Anticommuting sets for a compass model in a field on a strip of three triangles

Each site has a spin ½ with Pauli matrices X, Y, Z, and a string is a product of these. Enclose the lowest eigenvalue E₀ of
  (a) H = 3Z₁Z₂ − 3X₁X₃ − 3Y₂Y₃ − X₂X₄ − 3Z₃Z₄ − 3X₃X₅ + 3Y₄Y₅ − Z₁ − Z₂ − Z₃ − Z₄ − Z₅
  (b) H = −X₁X₂ − 3Y₁Y₃ − Z₂Z₃ − 4X₂X₄ − Z₃Z₄ − 3X₃X₅ − Y₄Y₅ − Z₁ − Z₂ − 2Z₃ − Z₄ − Z₅

Bounds are rounded outwards (lower ones down, upper ones up). Percentages come from the rounded numbers as printed.

(a) Giving each term its own lowest eigenvalue, E₀ ≥ −24. These terms anticommute:
  Z₁Z₂ with X₁X₃, Y₂Y₃, X₂X₄
  X₁X₃ with Y₂Y₃, Z₃Z₄, Z₁, Z₃
  Y₂Y₃ with X₂X₄, Z₃Z₄, X₃X₅, Z₂, Z₃
  X₂X₄ with Z₃Z₄, Y₄Y₅, Z₂, Z₄
  Z₃Z₄ with X₃X₅, Y₄Y₅
  X₃X₅ with Y₄Y₅, Z₃, Z₅
  Y₄Y₅ with Z₄, Z₅
A sum Σ aP of mutually anticommuting strings squares to Σ a², so it is at least −√(Σ a²). Splitting the terms into such groups,
  3Z₁Z₂ − 3X₁X₃ − 3Y₂Y₃ ≥ −√(9 + 9 + 9) = −3√3
  −X₂X₄ − Z₄ ≥ −√(1 + 1) = −√2
  −3Z₃Z₄ − 3X₃X₅ + 3Y₄Y₅ ≥ −√(9 + 9 + 9) = −3√3
  −Z₁ − Z₂ − Z₃ − Z₅ ≥ −4 (term by term)
and E₀ ≥ −4 − √2 − 6√3 ≥ −15.8066.

Putting a = ⟨P⟩ gives Σ⟨P⟩² ≤ 1 on any such set. These inequalities can be added with weights, even where the sets overlap. The weighted sets
  2 × {X₁X₃, Z₁}
  6 × {Z₁Z₂, X₁X₃, Y₂Y₃}
  1 × {X₁X₃, Y₂Y₃, Z₃}
  2 × {Y₂Y₃, X₂X₄, Z₂}
  1 × {Y₂Y₃, X₃X₅, Z₃}
  2 × {X₂X₄, Y₄Y₅, Z₄}
  6 × {Z₃Z₄, X₃X₅, Y₄Y₅}
  2 × {X₃X₅, Y₄Y₅, Z₅}
add up to 6⟨Z₁Z₂⟩² + 9⟨X₁X₃⟩² + 10⟨Y₂Y₃⟩² + 4⟨X₂X₄⟩² + 6⟨Z₃Z₄⟩² + 9⟨X₃X₅⟩² + 10⟨Y₄Y₅⟩² + 2⟨Z₁⟩² + 2⟨Z₂⟩² + 2⟨Z₃⟩² + 2⟨Z₄⟩² + 2⟨Z₅⟩² ≤ 22. By Cauchy–Schwarz, with each squared coupling divided by its coefficient in that sum,
  ⟨H⟩² ≤ 22·(9/6 + 9/9 + 9/10 + 1/4 + 9/6 + 9/9 + 9/10 + 1/2 + 1/2 + 1/2 + 1/2 + 1/2) = 2101/10,
so E₀ ≥ −14.4949.

For an upper bound, start from the state with Z₁ = −1, Z₂ = Z₃ = Z₄ = Z₅ = 1. With c = cos θ and s = sin θ, U = exp(iθG/2) has U†PU = cP + i·sPG if P anticommutes with G. Apply U in turn for
  G = Y₃X₅, c₁ = 15/17, s₁ = −8/17
  G = Y₁Z₂X₃, c₂ = 15/17, s₂ = 8/17
  G = Y₄X₅, c₃ = 15/17, s₃ = −8/17
  G = X₂Y₃, c₄ = 24/25, s₄ = 7/25
Only products of the fixed strings have nonzero means in the starting state, so ⟨Z₁Z₂⟩ = −c₂c₄ = −72/85, ⟨X₁X₃⟩ = s₂c₄ = 192/425, ⟨Y₂Y₃⟩ = s₄ = 7/25, ⟨X₂X₄⟩ = 0, ⟨Z₃Z₄⟩ = c₁c₂c₃c₄ = 3240/4913, ⟨X₃X₅⟩ = −s₁c₄ = 192/425, ⟨Y₄Y₅⟩ = c₁s₃ = −120/289, ⟨Z₁⟩ = −c₂ = −15/17, ⟨Z₂⟩ = c₄ = 24/25, ⟨Z₃⟩ = c₁c₂c₄ = 216/289, ⟨Z₄⟩ = c₃ = 15/17, ⟨Z₅⟩ = c₁c₃ = 225/289. This gives ⟨H⟩ = 3·(−72/85) − 3·(192/425) − 3·(7/25) − 3·(3240/4913) − 3·(192/425) + 3·(−120/289) + 15/17 − 24/25 − 216/289 − 15/17 − 225/289 ≤ −11.8018.

Hence −14.4949 ≤ E₀ ≤ −11.8018, a gap of 23% of the trial energy's depth below the spectrum's mean (at 0). Numerically (uncertified) E₀ ≈ −12.2773, so the lower bound has 82% of the slack. In the numerical ground state the sets have Σ⟨P⟩² ≈ 0.30, 0.94, 0.86, 0.25, 0.83, 0.94, 0.85, 0.95. Equality in the bound would need, among other things, ⟨Z₂⟩ ≈ 0.76, ⟨Z₁⟩ ≈ 0.76 and ⟨Z₃Z₄⟩ ≈ 0.76, where that state has 0.08, 0.17 and 0.57.

(b) Term by term, E₀ ≥ −20. These terms anticommute:
  X₁X₂ with Y₁Y₃, Z₂Z₃, Z₁, Z₂
  Y₁Y₃ with Z₂Z₃, Z₃Z₄, X₃X₅, Z₁, Z₃
  Z₂Z₃ with X₂X₄, X₃X₅
  X₂X₄ with Z₃Z₄, Y₄Y₅, Z₂, Z₄
  Z₃Z₄ with X₃X₅, Y₄Y₅
  X₃X₅ with Y₄Y₅, Z₃, Z₅
  Y₄Y₅ with Z₄, Z₅
Grouping the terms,
  −X₁X₂ − Z₂ ≥ −√(1 + 1) = −√2
  −2Z₃ − 3Y₁Y₃ − 3X₃X₅ ≥ −√(4 + 9 + 9) = −√22
  −4X₂X₄ − Z₄ − Y₄Y₅ ≥ −√(16 + 1 + 1) = −3√2
  −Z₁ − Z₂Z₃ − Z₃Z₄ − Z₅ ≥ −4 (term by term)
and E₀ ≥ −4 − 4√2 − √22 ≥ −14.3473.

The weighted sets
  3 × {X₁X₂, Y₁Y₃, Z₁}
  1 × {Z₂Z₃, X₂X₄}
  3 × {X₂X₄, Z₂}
  2 × {Y₁Y₃, Z₂Z₃, X₃X₅}
  6 × {Y₁Y₃, X₃X₅, Z₃}
  3 × {X₂X₄, Z₃Z₄, Y₄Y₅}
  3 × {X₂X₄, Y₄Y₅, Z₄}
  2 × {X₃X₅, Y₄Y₅, Z₅}
add up to 3⟨X₁X₂⟩² + 11⟨Y₁Y₃⟩² + 3⟨Z₂Z₃⟩² + 10⟨X₂X₄⟩² + 3⟨Z₃Z₄⟩² + 10⟨X₃X₅⟩² + 8⟨Y₄Y₅⟩² + 3⟨Z₁⟩² + 3⟨Z₂⟩² + 6⟨Z₃⟩² + 3⟨Z₄⟩² + 2⟨Z₅⟩² ≤ 23. By Cauchy–Schwarz,
  ⟨H⟩² ≤ 23·(1/3 + 9/11 + 1/3 + 16/10 + 1/3 + 9/10 + 1/8 + 1/3 + 1/3 + 4/6 + 1/3 + 1/2) = 40135/264,
so E₀ ≥ −12.3300.

For an upper bound, start from the state with Z₁ = Z₂ = Z₃ = Z₄ = Z₅ = 1. Apply U in turn for
  G = Y₂X₄, c₁ = 21/29, s₁ = −20/29
  G = X₁Y₃, c₂ = 4/5, s₂ = 3/5
  G = X₃Y₅, c₃ = 15/17, s₃ = −8/17
  G = Y₁X₂, c₄ = 12/13, s₄ = −5/13
Then ⟨X₁X₂⟩ = −c₂s₄ = 4/13, ⟨Y₁Y₃⟩ = s₂c₃ = 9/17, ⟨Z₂Z₃⟩ = c₁c₂c₃c₄ = 3024/6409, ⟨X₂X₄⟩ = −s₁ = 20/29, ⟨Z₃Z₄⟩ = c₁c₂c₃ = 252/493, ⟨X₃X₅⟩ = −s₃ = 8/17, ⟨Y₄Y₅⟩ = 0, ⟨Z₁⟩ = c₂c₄ = 48/65, ⟨Z₂⟩ = c₁c₄ = 252/377, ⟨Z₃⟩ = c₂c₃ = 12/17, ⟨Z₄⟩ = c₁ = 21/29, ⟨Z₅⟩ = c₃ = 15/17. This gives ⟨H⟩ = −4/13 − 3·(9/17) − 3024/6409 − 4·(20/29) − 252/493 − 3·(8/17) − 48/65 − 252/377 − 2·(12/17) − 21/29 − 15/17 ≤ −11.4744.

Hence −12.3300 ≤ E₀ ≤ −11.4744, a gap of 7.5% of the trial energy's depth below the spectrum's mean (at 0). Numerically E₀ ≈ −11.7678, so the lower bound has 66% of the slack. In the ground state the sets have Σ⟨P⟩² ≈ 0.97, 0.82, 0.95, 0.73, 0.98, 0.86, 0.97, 0.95. Equality in the bound would need, among other things, ⟨X₁X₂⟩ ≈ 0.62, ⟨Z₃Z₄⟩ ≈ 0.62 and ⟨Z₂Z₃⟩ ≈ 0.62, where that state has 0.41, 0.47 and 0.47.